A strict-correlation bound on the ground state of three electrons hopping on 9 sites of a honeycomb lattice

A finite lattice model has three spin-polarized electrons, at most one per site. Along two unit vectors at 60°, the sites are A (3,0), B (4,0), C (1,1), D (2,1), E (0,2), F (2,2), G (3,2), H (1,3), J (3,3):

      A B
   C D
  E   F G
     H   J

The Coulomb pair energy 60/r is rounded to w = 60, 35, 30, 23, 20, 17, 17 at squared distances r² = 1, 3, 4, 7, 9, 12, 13. An attraction −w to each of F and G (−90 on the site itself) gives the rounded site energies v = A −65, B −65, C −58, D −95, E −50, F −150, G −150, H −95, J −95. With n_i counting the particles on site i, the Hamiltonian is Ĥ = T + Σ v_i n_i + W, where W is the total repulsion and T hops with amplitude −t = −5 along the bonds AB, AD, CD, CE, DF, FG, FH, GJ. E₀ is its lowest eigenvalue.

Bounds are rounded outwards (lower ones down, upper ones up). Gaps come from the printed numbers.

The pair energies are
   B  C  D  E  F  G  H  J
A 60 35 60 23 35 30 23 20
B    23 35 17 30 35 20 23
C       60 60 35 23 30 17
D          35 60 35 35 23
E             30 20 35 17
F                60 60 35
G                   35 60
H                      30

Upper bounds. Without hopping, a best configuration (list of occupied sites) is AFG, with repulsion 35 + 30 + 60 = 125 and site energy −365, so E₀ ≤ −240. A trial vector from diagonalizing 84 states gives E₀ ≤ −251.93, with ⟨n⟩ = A 0.25, B 0.08, C 0.19, D 0.41, E 0.05, F 0.87, G 0.95, H 0.15, J 0.05. Gaps are relative to the 11.93 that hopping gains.

Lower bounds. For any potential u, Ĥ = (T + Σ (v_i + u_i) n_i) + (W − Σ u_i n_i). The first part describes free fermions, and is at least the sum of its lowest filled levels, which are rounded down here. The second is classical, and is at least its minimum over the 84 configurations.
1. Take u = 0. The filled levels sum to −155.63 − 145.74 − 96.16 = −397.53. The classical minimum is 57, at BEJ. So E₀ ≥ −340.53 (gap 743%).
2. Take u = −v, which leaves bare hopping. The filled levels sum to −10.68 − 7.08 − 5.00 = −22.76. The classical minimum is 125 − 365 = −240, at AFG (tied with BFG, CFG, DFG, EFG, FGH and FGJ). So E₀ ≥ −262.76 (gap 91%).
3. Take the mean field of the trial occupations, Σ_{j≠i} w_ij ⟨n_j⟩, rounded and shifted: u = (17, 14, 12, 39, 0, 28, 6, 32, 28). The filled levels sum to −145.42 − 121.72 − 66.68 = −333.82. The classical minimum is 88 − 99 = −11, at DHJ. So E₀ ≥ −344.82 (gap 779%).
4. Maximize over u, which is Kohn–Sham theory with the strictly correlated functional, and round: u = (15, 15, 8, 45, 0, 90, 77, 40, 40). The filled levels sum to −76.01 − 63.58 − 57.92 = −197.51. The classical minimum is 125 − 182 = −57, at AFG (tied with BFG, BFJ, CFG, DFG, DFJ, DGH and EFG). So E₀ ≥ −254.51 (gap 22%).

Before u is rounded, mixtures of the free ground states and of the classical minima share one density, A 0.24, B 0.09, C 0.24, D 0.34, E 0.09, F 0.67, G 0.92, H 0.33, J 0.08 (uncertified). The determinant of the filled levels is itself a trial state, with energy at most −248.3. The gap of 2.58 has two sources: the trial vector lies 1.50 above step 4's sum of levels and 1.08 above its classical minimum. Eight of the vector's likeliest configurations are
configuration | repulsion W | Σu | W − Σu above its minimum | probability
DFG | 60 + 35 + 60 = 155 | 212 | 0 | 0.300
AFG | 35 + 30 + 60 = 125 | 182 | 0 | 0.214
CFG | 35 + 23 + 60 = 118 | 175 | 0 | 0.172
DGH | 35 + 35 + 35 = 105 | 162 | 0 | 0.087
BFG | 30 + 35 + 60 = 125 | 182 | 0 | 0.070
EFG | 30 + 20 + 60 = 110 | 167 | 0 | 0.047
AGH | 30 + 23 + 35 = 88 | 132 | 13 | 0.021
DFJ | 60 + 23 + 35 = 118 | 175 | 0 | 0.019

Changing the hopping, with u optimized anew and each gap relative to that hopping's gain:
t | E₀ ≥, with u = 0 | E₀ ≥, best u | E₀ ≤ | gap
1 | −338.2 | −242.089 | −241.887 | 11%
3 | −339.0 | −247.77 | −246.48 | 20%
5 | −340.6 | −254.51 | −251.93 | 22%
10 | −347.8 | −272.97 | −267.98 | 18%
30 | −406.0 | −353.14 | −344.74 | 8.0%
100 | −685.8 | −645.08 | −635.13 | 2.5%